Energy bounds for the spin-1 Heisenberg chain with bronze-mean bonds

An infinite chain has spins Sₙ of length 1 (ħ = 1). A bond of type A adds Sₙ·Sₙ₊₁ to H, and one of type B adds −2 Sₙ·Sₙ₊₁. Each site adds (Sᶻₙ)². The letters are those of the infinite word that A → AAAB, B → A generates. Bound the ground-state energy per site, e.

Bounds are rounded outwards (lower ones down, upper ones up). Gaps come from the printed bounds.

The word begins AAABAAABAAABAAAABAAABAAA. The letter counts transform by [[3, 1], [1, 0]], with leading eigenvalue (3 + √13)/2, so A and B have frequencies (1 + √13)/6 and (5 − √13)/6. Counting longer words in the substituted ones gives theirs likewise. Share each term equally among the windows of three spins that hold it. H is the sum of the windows' operators, so e is at least the mean of their lowest levels.

bonds | frequency | operator | lowest level
AA | (−2 + √13)/3 | 0.5 S₁·S₂ + 0.5 S₂·S₃ + (1/3) (Sᶻ₁)² + (1/3) (Sᶻ₂)² + (1/3) (Sᶻ₃)² | −1.0631
AB | (5 − √13)/6 | 0.5 S₁·S₂ − S₂·S₃ + (1/3) (Sᶻ₁)² + (1/3) (Sᶻ₂)² + (1/3) (Sᶻ₃)² | −1.3622
BA | (5 − √13)/6 | −S₁·S₂ + 0.5 S₂·S₃ + (1/3) (Sᶻ₁)² + (1/3) (Sᶻ₂)² + (1/3) (Sᶻ₃)² | −1.3622

So e ≥ −1.2022.

On four spins equal shares give −1.1416. Shares may depend on the word, if they still add up along the chain. These optimized and rounded ones do better:

bonds | frequency | operator | lowest level
AAA | (−3 + √13)/2 | 0.25 S₁·S₂ + 0.5 S₂·S₃ + 0.25 S₃·S₄ + 0.05 (Sᶻ₁)² + 0.45 (Sᶻ₂)² + 0.45 (Sᶻ₃)² + 0.05 (Sᶻ₄)² | −0.95003
AAB | (5 − √13)/6 | 0.25 S₁·S₂ + 0.65 S₂·S₃ − 0.8 S₃·S₄ + 0.05 (Sᶻ₁)² + 0.5 (Sᶻ₂)² + 0.8 (Sᶻ₃)² − 0.05 (Sᶻ₄)² | −1.47176
ABA | (5 − √13)/6 | 0.1 S₁·S₂ − 0.4 S₂·S₃ + 0.1 S₃·S₄ + 0.2 (Sᶻ₂)² + 0.2 (Sᶻ₃)² | −0.51137
BAA | (5 − √13)/6 | −0.8 S₁·S₂ + 0.65 S₂·S₃ + 0.25 S₃·S₄ − 0.05 (Sᶻ₁)² + 0.8 (Sᶻ₂)² + 0.5 (Sᶻ₃)² + 0.05 (Sᶻ₄)² | −1.47176

So e ≥ −1.0906.

From above, cut the chain into blocks in symmetrized ground states, so that cut bonds average to zero. For example, open blocks have ground energies −1.000 for A, −1.464 for B, −2.641 for AAA, −3.209 for AAB and −3.293 for ABA. Optimized cuts give e ≤ −0.572 for blocks of up to 2 spins, −0.794 for 4, −0.856 for 6, −0.897 for 8 and −0.920 for 10. With up to six, the main blocks are BAAAB (32% of the spins), ABAA (15%) and ABAAA (14%). After 6 substitutions A and B become blocks of 1549 and 469 spins that tile the chain with the frequencies of A and B. On them, matrix-product states of bond dimension 16 have energies of at most −1556.50 and −470.04, so the mean energy over the mean length gives e ≤ −1.004.

In the optimized lower bounds below, each window may pass to the next any operator on their common spins, which can beat the shares printed above. A gap is the distance to −1.004, as a fraction of that bound's depth below the infinite-temperature energy of 2/3.

spins | words | equal shares | gap | optimized | gap | time
3 | 3 | −1.2022 | 12% | −1.160 | 9.3% | 0.3 s
4 | 4 | −1.1416 | 8.2% | −1.085 | 4.8% | 0.7 s
5 | 5 | −1.107 | 6.2% | −1.052 | 2.9% | 6 s

Hence −1.052 ≤ e ≤ −1.004. The lower bound comes from the optimized windows of five spins in this table, by a separate certificate that is not printed.